Bounds on the spin states of two spin-1/2 ions joined by a ligand at 80°

The cluster has four orbitals and six electrons, with model parameters in eV:
- ions A and B: orbital d₁ at ε = −5; U = 8
- ligand L: orbitals x and y at ε = −6; U = 3, J = 0.6
Each atom has Σ εᵢnᵢ + U Σ nᵢ↑nᵢ↓, plus Kanamori's (U − 5J/2)nᵢnⱼ − 2J Sᵢ·Sⱼ + J(c†ᵢ↑c†ᵢ↓cⱼ↓cⱼ↑ + h.c.) for each pair of its orbitals. The hopping −t Σσ (c†ᵢσ cⱼσ + h.c.) has t = 0.96 for A(d₁)–L(x); t = −0.96 for B(d₁)–L(x); t = 1.15 for A(d₁)–L(y) and B(d₁)–L(y); t = −0.1 for A(d₁)–B(d₁).

E(S) is this finite model's lowest energy with total spin S, measured from −22 eV, the rounded minimum without hopping. Which spin is lowest, and how much of the Hilbert space does a proof need?

Bounds are rounded outwards (lower ones down, upper ones up, after a tiny safety margin that can shift even round values). Differences and percentages come from the printed numbers.

Write n(s) for an atom with n electrons and spin s. The atomic multiplets used below are
- A and B: 0(0) at 0; 1(1/2) at −5; 2(0) at −2
- L: 2(1) at −10.8; 2(0) at −9.6 and −8.4; 3(1/2) at −12; 4(0) at −12

Sort the states of spin S into classes by the multiplet on each atom, merging classes that differ by a symmetry of the bond pattern. If a state's parts have lengths xₖ, then ⟨H⟩ ≥ Σ fₖxₖ² − 2Σ τₖₗxₖxₗ, where fₖ is class k's atomic energy and τₖₗ, for l < k, is the norm of the hopping between two classes. So this comparison matrix's lowest eigenvalue bounds E(S) from below. The matrix has five classes for S = 0 and three classes for S = 1. Hopping within a class lowers f by the amount shown.

class | A L B | f | τ to earlier rows, S = 0 | τ to earlier rows, S = 1 | x² at the bound, S = 0 | true weight
1 | 1(1/2) 4(0) 1(1/2) | 0 | – | – | 0.641 | 0.738
2 | 2(0) 3(1/2) 1(1/2) | 3 | 2.12 to 1, 0.100 within | 2.12 to 1, 0.100 within | 0.314 | 0.247
3 | 2(0) 2(1) 2(0) | 7.2 | no such state | 2.12 to 2 | – | –
4 | 2(0) 4(0) 0(0) | 8 | 0.200 to 1, 2.12 to 2 | no such state | 0.020 | 0.002
5 | 2(0) 2(0) 2(0) | 8.4 | 2.12 to 2 | no such state | 0.014 | 0.012
6 | 2(0) 2(0) 2(0) | 9.6 | 2.12 to 2 | no such state | 0.011 | 0.0007

With their entries unrounded, the matrices' lowest eigenvalues are at least −1.519 and −1.243. Next, keep all states below a cut in f. Alone they give an upper bound. Keeping their coupling to the rest, whose own block is replaced by floors from its comparison matrix, gives a lower bound. For S = 0 the cuts keep 1 and 5 of 10 states. The last row is a verified diagonalization, and the others took 0.04 s in all.

method | E(0) | E(1)
classes by charge alone | ≥ −1.421 | ≥ −1.243
classes by multiplet | ≥ −1.519 | ≥ −1.243
cut at 1 eV | [−1.519, 0.001] | [−1.243, 0.001]
cut at 6 eV | [−1.232, −1.100] | [−1.212, −1.092]
all states | [−1.2316, −1.2315] | [−1.2117, −1.2116]

For S = 0 the multiplet bound misses the last row's upper end by 0.2875 eV, or 23% of |E(0)|, which measures the gain from hopping. Making the true state's couplings between classes all negative changes nothing, so the slack comes from its parts not attaining the norms and floors. Finer classes needn't help: for S = 0, splitting the charge classes by multiplet lowers the bound. The ground state is a singlet, and the triplet is 19.8 to 20.0 meV higher. Given its upper bound, the rows down to the cut at 6 eV already exclude the other spin shown.

With every hopping scaled, the bound by multiplet and a numerical eigenvector give these brackets.

factor | E(0) | E(1) | width/|E(0)|
0.25 | [−0.0958, −0.0924] | [−0.09261, −0.09171] | 3.7%
0.5 | [−0.389, −0.353] | [−0.3555, −0.3492] | 10%
1.5 | [−3.134, −2.393] | [−2.404, −2.338] | 31%
2 | [−4.988, −3.712] | [−3.700, −3.598] | 34%